A one-dimensional mixture of three Bose gases with contact repulsion

Spinless particles fill an infinite line, with ħ = 1, total density 1 and pair potentials λc δ(x − x′). We bound the ground-state energy per particle, E, at λ = 0.05, 0.2, 0.5 and 10.

Species | Density | Mass | c with A | c with B | c with C
A (boson) | 0.7 | 1 | 8 | 1 | 4
B (boson) | 0.1 | 1 | 1 | 4 | 1
C (boson) | 0.2 | 0.5 | 4 | 1 | 4

Bounds on E and e(γ) are rounded outwards (lower ones down, upper ones up). Gaps come from the printed numbers.

A Lieb–Liniger gas of density n, inverse mass μ and coupling g has the energy density μn³e(γ)/2, with γ = g/(μn). Here e rises from γ at weak coupling to π²/3, and is enclosed from its integral equation, at the unrounded γ. The lowest state of any symmetry is bosonic, so this is a lower bound for any set of species that share μ and g. Split H into such pieces, where the μ's of those that hold a species add to at most its 1/mass, and the g's of those that hold a pair to at most its λc. The pieces' energies add to a lower bound.

λ | Piece | n | μ | g | γ | e(γ) ≥ | Energy
0.05 | ABC | 1 | 0.16 | 0.05 | 0.313 | 0.2446 | 0.01957
0.05 | AC | 0.9 | 0.43 | 0.15 | 0.388 | 0.2948 | 0.04621
0.05 | A | 0.7 | 0.41 | 0.2 | 0.697 | 0.4809 | 0.03381
0.05 | B | 0.1 | 0.84 | 0.15 | 1.79 | 0.9733 | 0.00041
So E ≥ 0.1000.
0.2 | ABC | 1 | 0.17 | 0.2 | 1.18 | 0.7226 | 0.0614
0.2 | AC | 0.9 | 0.43 | 0.6 | 1.55 | 0.8826 | 0.1383
0.2 | A | 0.7 | 0.4 | 0.8 | 2.86 | 1.313 | 0.0901
0.2 | B | 0.1 | 0.83 | 0.6 | 7.23 | 2.067 | 0.0009
So E ≥ 0.290.
0.5 | ABC | 1 | 0.19 | 0.5 | 2.63 | 1.250 | 0.1188
0.5 | AC | 0.9 | 0.48 | 1.5 | 3.47 | 1.468 | 0.2568
0.5 | A | 0.7 | 0.33 | 2 | 8.66 | 2.206 | 0.1248
0.5 | B | 0.1 | 0.81 | 1.5 | 18.5 | 2.686 | 0.0011
So E ≥ 0.501.
10 | ABC | 1 | 0.55 | 10 | 18.2 | 2.676 | 0.736
10 | AC | 0.9 | 0.45 | 27.4 | 67.7 | 3.103 | 0.509
10 | B | 0.1 | 0.45 | 30 | 667 | 3.270 | 0.001
10 | C | 0.2 | 1 | 2.6 | 13.0 | 2.485 | 0.010
So E ≥ 1.25. Unused coupling: AA 42.6, AC 2.6.

From above, a group of species shares one Lieb–Liniger wavefunction, with μ averaged over its particles and g over its pairs. Groups that overlap are independent, and add the mean field λc n n′ for each two of their species. Separate domains divide the line; n is then the density inside one, and its energy is weighted by its share.

λ | Group | Domain (share) | n | μ | g | γ | e(γ) ≤ | Energy
0.05 | A | 1 (1) | 0.7 | 1 | 0.4 | 0.571 | 0.4091 | 0.07016
0.05 | B | 1 (1) | 0.1 | 1 | 0.2 | 2.00 | 1.051 | 0.00053
0.05 | C | 1 (1) | 0.2 | 2 | 0.2 | 0.500 | 0.3660 | 0.00293
Mean field adds 0.03250, so E ≤ 0.1062.
0.2 | A | 1 (1) | 0.7 | 1 | 1.6 | 2.29 | 1.146 | 0.1965
0.2 | B | 1 (1) | 0.1 | 1 | 0.8 | 8.00 | 2.147 | 0.0011
0.2 | C | 1 (1) | 0.2 | 2 | 0.8 | 2.00 | 1.051 | 0.0084
Mean field adds 0.1300, so E ≤ 0.336.
0.5 | A | 1 (0.81) | 70/81 | 1 | 4 | 4.63 | 1.706 | 0.4459
0.5 | B | 1 (0.81) | 10/81 | 1 | 2 | 16.2 | 2.616 | 0.0020
0.5 | C | 2 (0.19) | 20/19 | 2 | 2 | 0.950 | 0.6145 | 0.1362
Mean field adds 0.0432, so E ≤ 0.628.
10 | A | 1 (0.68) | 35/34 | 1 | 80 | 77.7 | 3.127 | 1.160
10 | BC | 2 (0.32) | 15/16 | 5/3 | 80/3 | 17.1 | 2.644 | 0.581
So E ≤ 1.75.

Method | λ = 0.05 | λ = 0.2 | λ = 0.5 | λ = 10
E ≥, pieces of one species (0.02 s per λ) | 0.0735 | 0.205 | 0.337 | 0.57
E ≥, pieces of up to two species (0.05 s) | 0.0990 | 0.286 | 0.491 | 1.12
E ≥, pieces of up to three species (0.07 s) | 0.1000 | 0.290 | 0.501 | 1.25
E ≤, all independent | 0.1062 | 0.336 | 0.663 | 7.08
E ≤, one group | 0.1102 | 0.355 | 0.683 | 1.82
E ≤, all apart | 0.1292 | 0.397 | 0.727 | 1.77
E ≤, best grouping | 0.1062 | 0.336 | 0.628 | 1.75
best gap/upper bound | 5.8% | 14% | 20% | 29%